³⁴Cl in the d5/2–s1/2–d3/2 shell model with a Gaussian force, spin 0

³⁴Cl is modelled as nine protons and nine neutrons outside an inert ¹⁶O core, in the finite basis of the orbits 0d5/2, 1s1/2 and 0d3/2 at ε = 0, 0.9 and 5.1 MeV. They interact only through the force v exp(−r₁₂²/(0.6 b)²), for oscillator orbitals of length b, with v = −60, −60, 12 and 12 MeV in triplet-even, singlet-even, triplet-odd and singlet-odd states. Bound E, the lowest of the 287 levels with spin I = 0.

Bounds are rounded outwards (lower ones down, upper ones up). Gaps come from the printed numbers, and each set of other percentages is rounded to sum to 100%, counting any unlisted rest.

Diagonal elements of the interaction V, in MeV:
d5/2–d5/2, J = 0…5: −1.99, −1.05, −0.47, −0.71, −0.23, −1.36
d5/2–s1/2, J = 2, 3: −0.43, −1.19 (T = 0) and −0.68, 0.09 (T = 1)
d5/2–d3/2, J = 1…4: −2.49, −1.13, −0.60, −1.36 (T = 0) and 0.15, −0.18, 0.06, −1.08 (T = 1)
s1/2–s1/2, J = 0, 1: −1.68, −1.68
s1/2–d3/2, J = 1, 2: −1.19, −0.68 (T = 0) and 0.09, −0.43 (T = 1)
d3/2–d3/2, J = 0…3: −1.27, −0.85, −0.27, −1.13
Between J = 0 pairs in d5/2, s1/2, d3/2, V ≈ [−1.99, −0.66, −1.75; −0.66, −1.68, −0.54; −1.75, −0.54, −1.27].

Average over all determinants of protons (d5/2)⁶ (s1/2)² (d3/2)¹, neutrons (d5/2)⁶ (s1/2)² (d3/2)¹. Pair counts times means of the unrounded V, isospin 0 then 1, are 21·(−1.1006) + 45·(−0.4263) for d5/2–d5/2, 12·(−0.8729) + 36·(−0.2342) for d5/2–s1/2, 6·(−1.2328) + 18·(−0.4065) for d5/2–d3/2, 3·(−1.6831) + 3·(−1.6831) for s1/2–s1/2, 2·(−0.8729) + 6·(−0.2342) for s1/2–d3/2 and (5/8)·(−1.0477) + (3/8)·(−0.4395) for d3/2–d3/2. With Σε = 13.8, this centroid, taken without regard to spin, is −76.19.

H is the sum over 153 pairs of V + (ε₁ + ε₂)/17, whose lowest eigenvalues, with their (J, T), are at least −3.568 (0, 1), −3.556 (1, 0), −1.849 (3, 0), −1.743 (2, 1), −1.670 (2, 0), −1.556 (1, 0), −1.363 (5, 0), −1.213 (0, 1) and −1.208 (1, 0). So E ≥ 153·(−3.568) ≥ −545.91. By Yang's bound one pair state holds at most 18·8/(2·24) = 3 pairs, so filling the multiplets gives E ≥ 9·(−3.568) + 9·(−3.556) + 21·(−1.849) + 45·(−1.743) + 15·(−1.670) + 9·(−1.556) + 33·(−1.363) + 9·(−1.213) + 3·(−1.208) ≥ −279.96.

Minimizing ⟨H⟩ over two-body density matrices that obey necessary conditions gives a lower bound. Coupled to good angular momentum, the matrix has 63 entries, with ⟨I²⟩ = 0. D, Q and G require ⟨O†O⟩ ≥ 0 for O = aa, a†a† and a†a, and T1 and T2 require ⟨O†O + OO†⟩ ≥ 0 for a†a†a† and a†a†a, in blocks labelled by the rank and isospin of O. Where a row's optimum clearly violates a block not yet imposed, one is named.
conditions | blocks, largest size | E ≥ | gap | violated eigenvalue | time
D | 10, 5 | −420.18 | 14727% | G(0, 1): −18 | 30 ms
DQ | 20, 5 | −94.43 | 686% | G(0, 1): −1.6 | 50 ms
DG | 22, 8 | −82.83 | 186% | Q(0, 1): −0.20 | 0.1 s
DQG | 32, 8 | −81.18 | 115% | T2(3/2, 1/2): −0.059 | 0.1 s
+T1 | 45, 22 | −81.18 | 115% | T2(3/2, 1/2): −0.060 | 0.4 s
+T2 | 60, 66 | −80.18 | 72% | – | 2 s
From above, diagonalization (6,116 states, 2 s) gives −78.51. So −80.18 ≤ E ≤ −78.51 MeV, with the lower bound from the +T2 row, whose own certificate isn't printed. Gaps to that upper bound are shares of 2.32 MeV, the trial state's gain below the centroid.

In the trial state, the DQG certificate's squares make up its gap of 2.67 MeV (G 88%, Q 12%). Of its 12 G blocks, these matter most. Listed, from unrounded values, are the lowest eigenvalue at the DQ optimum, the MeV lost if the block is dropped, its squares' value in the trial state, and the main transitions in its leading square (where that is well determined).
block | eigenvalue | loss | value | transitions
(0, 1) | −1.64 | 3.5 | 1.23 | 59% d5/2→d5/2, 27% d3/2→d3/2, 14% s1/2→s1/2
(1, 0) | −0.15 | 2.4 | 0.06 | –
(1, 1) | −0.44 | 1.2 | 0.60 | 56% d3/2→d5/2, 21% d5/2→d5/2, 13% s1/2→s1/2
(3, 0) | −0.30 | 0.92 | 0.13 | 55% d5/2→d5/2, 30% d3/2→d5/2, 12% d3/2→d3/2
(2, 0) | −0.54 | 0.79 | 0.18 | 49% d3/2→d5/2, 38% d3/2→s1/2, 6% s1/2→d3/2
(4, 0) | −0.002 | 0.13 | 0.08 | 89% d3/2→d5/2, 10% d5/2→d3/2
(2, 1) | −0.55 | 0.031 | 0.05 | 39% d3/2→d5/2, 35% d3/2→s1/2, 17% s1/2→d5/2

The orbits' occupations (uncertified), and the number of pairs in the fullest J = 0 isotriplet:
optimum | d5/2 | s1/2 | d3/2 | pairs
DQ | 10.89 | 3.11 | 4.00 | 2.44
DQG | 11.38 | 3.72 | 2.90 | 3.40
+T1 | 11.35 | 3.72 | 2.92 | 3.41
+T2 | 11.27 | 3.76 | 2.98 | 3.30
diagonalization | 11.64 | 3.91 | 2.45 | 3.12

With ⟨H⟩ ≤ −78.51 added, the last rung proves that the lowest state has, on average, 10.31 to 11.91 nucleons in d5/2, 2.88 to 4.00 in s1/2 and 2.15 to 4.06 in d3/2. So d5/2 holds at least 0.09 fewer than the 12 of simple filling.